The first gap of a non-separable two-dimensional optical lattice, without searching the zone

An atom in the infinite continuum has H = −(∂x² + 2∂y²) + V, of period 2π in each coordinate, with

V = −0.4 C₁ − 0.6 C₂ − 0.3 C₃
C₁ = cos x
C₂ = cos y
C₃ = cos x cos 2y

All quantities are dimensionless, and Eₙ(k) is the nth Bloch level. Bound Δ = min E₂(k) − max E₁(k).

Bounds are rounded outwards (lower ones down, upper ones up). Percentages and bounds on Δ come from the printed numbers.

First compare with separable potentials. For factors in [−1, 1], a product falls short of 1 by at most the sum of their shortfalls, and is at most the mean of their squares. Both bounds are exact at the origin:

−1 + cos x + cos 2y ≤ C₃ ≤ 1/2 + (1/4) cos 2x + (1/4) cos 4y
V ≥ V₋ = −0.15 − 0.4 cos x − 0.075 cos 2x − 0.6 cos y − 0.075 cos 4y
V ≤ V₊ = 0.3 − 0.7 cos x − 0.6 cos y − 0.3 cos 2y

Their bands are sums of one-dimensional bands, whose edges are periodic or antiperiodic levels. Leaving out the constants:

axis | V₋: band 1 starts above | V₋: band 2 starts above | V₊: band 1 ends below
x | −0.080 | 0.434 | −0.151
y | −0.087 | 0.775 | 0.151

So E₁ ≤ 0.3 − 0.151 + 0.151 = 0.3 and, exciting along x, E₂ ≥ −0.15 + 0.434 − 0.087 = 0.197. These bounds overlap, so they don't decide whether there is a gap.

Next put walls at x, y = ±π. Every Bloch state is allowed by free (Neumann) walls, and every state within hard (Dirichlet) walls obeys any Bloch condition. So at all k, E₂ is at least the second free level N₂, and E₁ at most the first hard level D₁. The box's states separate by parity. Term by term, V ≥ v = −(0.4×1 + 0.6×1 + 0.3×1) = −1.3.

The factor cosⁿ(x/2) vanishes on the walls, and has ⟨−∂x²⟩ = n²/(8n − 4) and ⟨cos hx⟩ = n!²/[(n − h)!(n + h)!]. The product with n = 1 and 1 has kinetic energy 1/4 + 1/2, and ⟨C₁⟩ = 1/2, ⟨C₂⟩ = 1/2 and ⟨C₃⟩ = 0. So D₁ ≤ 0.250.

N₂ is the least of the second all-even free level and the other parities' lowest ones. To see how one is bounded, take the lowest that is odd only in x.

function | kinetic energy t | mean square
f₁ = sin(x/2) | 0.25 | 1/2
f₂ = sin(3x/2) | 2.25 | 1/2
f₃ = sin(x/2) cos y | 2.25 | 1/4
f₄ = sin(3x/2) cos y | 4.25 | 1/4
f₅ = sin(x/2) cos 2y | 8.25 | 1/4
f₆ = sin(3x/2) cos 2y | 10.25 | 1/4
f₇ = sin(x/2) cos 3y | 18.25 | 1/4
f₈ = sin(3x/2) cos 3y | 20.25 | 1/4

C₁f₁ = −(1/2) f₁ + (1/2) f₂
C₂f₁ = f₃
C₃f₁ = −(1/2) f₅ + (1/2) f₆
Vf₁ = 0.2 f₁ − 0.2 f₂ − 0.6 f₃ + 0.15 f₅ − 0.15 f₆
C₁f₃ = −(1/2) f₃ + (1/2) f₄
C₂f₃ = (1/2) f₁ + (1/2) f₅
C₃f₃ = −(1/4) f₃ + (1/4) f₄ − (1/4) f₇ + (1/4) f₈
Vf₃ = −0.3 f₁ + 0.275 f₃ − 0.275 f₄ − 0.3 f₅ + 0.075 f₇ − 0.075 f₈

Orthogonal to f₁ and f₃, H ≥ t + v ≥ 2.25 − 1.3 = 0.95. So E = 0.3 is a lower bound if the Schur complement of H − E on f₁ and f₃ is nonnegative. Each other function lowers that by at most the product of its couplings over t + v − E, which leaves 1/2 × [[a, b], [b, c]], with
a = 0.15 − 0.04/0.65 − 0.01125/6.65 − 0.01125/8.65 ≥ 0.085
c = 1.1125 − 0.0378125/2.65 − 0.045/6.65 − 0.0028125/16.65 − 0.0028125/18.65 ≥ 1.091
|b| = |−0.3 + 0.0225/6.65| ≤ 0.297
As a > 0 and ac ≥ b², this level is at least 0.3. That is above the 0.197 from V₋.

In large bases of sines and cosines, Ritz's method and a Schur complement, with V ≥ −1.3 on the omitted functions, give:

walls | first function | its energy | lowest level | second level
free | 1 | 0 | [−0.168, −0.167] | [0.973, 0.974]
free | sin(y/2) | 0.8 | [0.705, 0.706] | –
free | sin(x/2) | 0.45 | [0.34243, 0.34244] | –
free | sin(x/2) sin(y/2) | 1.25 | [1.191, 1.192] | –
hard | cos(x/2) cos(y/2) | 0.25 | [0.19506, 0.19507] | –

So N₂ ≥ 0.34243, from the sin(x/2) level, D₁ ≤ 0.19507, and Δ ≥ 0.14736. Conversely, E₂ ≤ 0.34244 at k = (1/2, 0) and E₁ ≥ 0.19506 at (1/2, 1/2), so Δ ≤ 0.14738. Reflected in the walls, a box's states are Bloch states, and here the walls lose nothing within the precision. Smaller bases, with at least one function for each level, fall short of that upper bound on Δ as follows.

kinetic energy up to | free functions | N₂ ≥ | D₁ ≤ | Δ ≥ | relative shortfall | time
1 | 5 | 0.08 | 0.26 | −0.18 | 222% | 9 ms
2.5 | 9 | 0.341 | 0.251 | 0.090 | 39% | 18 ms
5 | 16 | 0.3421 | 0.1988 | 0.1433 | 2.8% | 9 ms
10 | 28 | 0.3422 | 0.1965 | 0.1457 | 1.1% | 8 ms
20 | 51 | 0.34243 | 0.19508 | 0.14735 | 0.020% | 10 ms

Moving one pair of walls to 0 and 2π gives N₂ ≥ −0.064 and D₁ ≤ 0.613 for x; N₂ ≥ 0.093 and D₁ ≤ 0.818 for y. Each of these fails to separate the bands.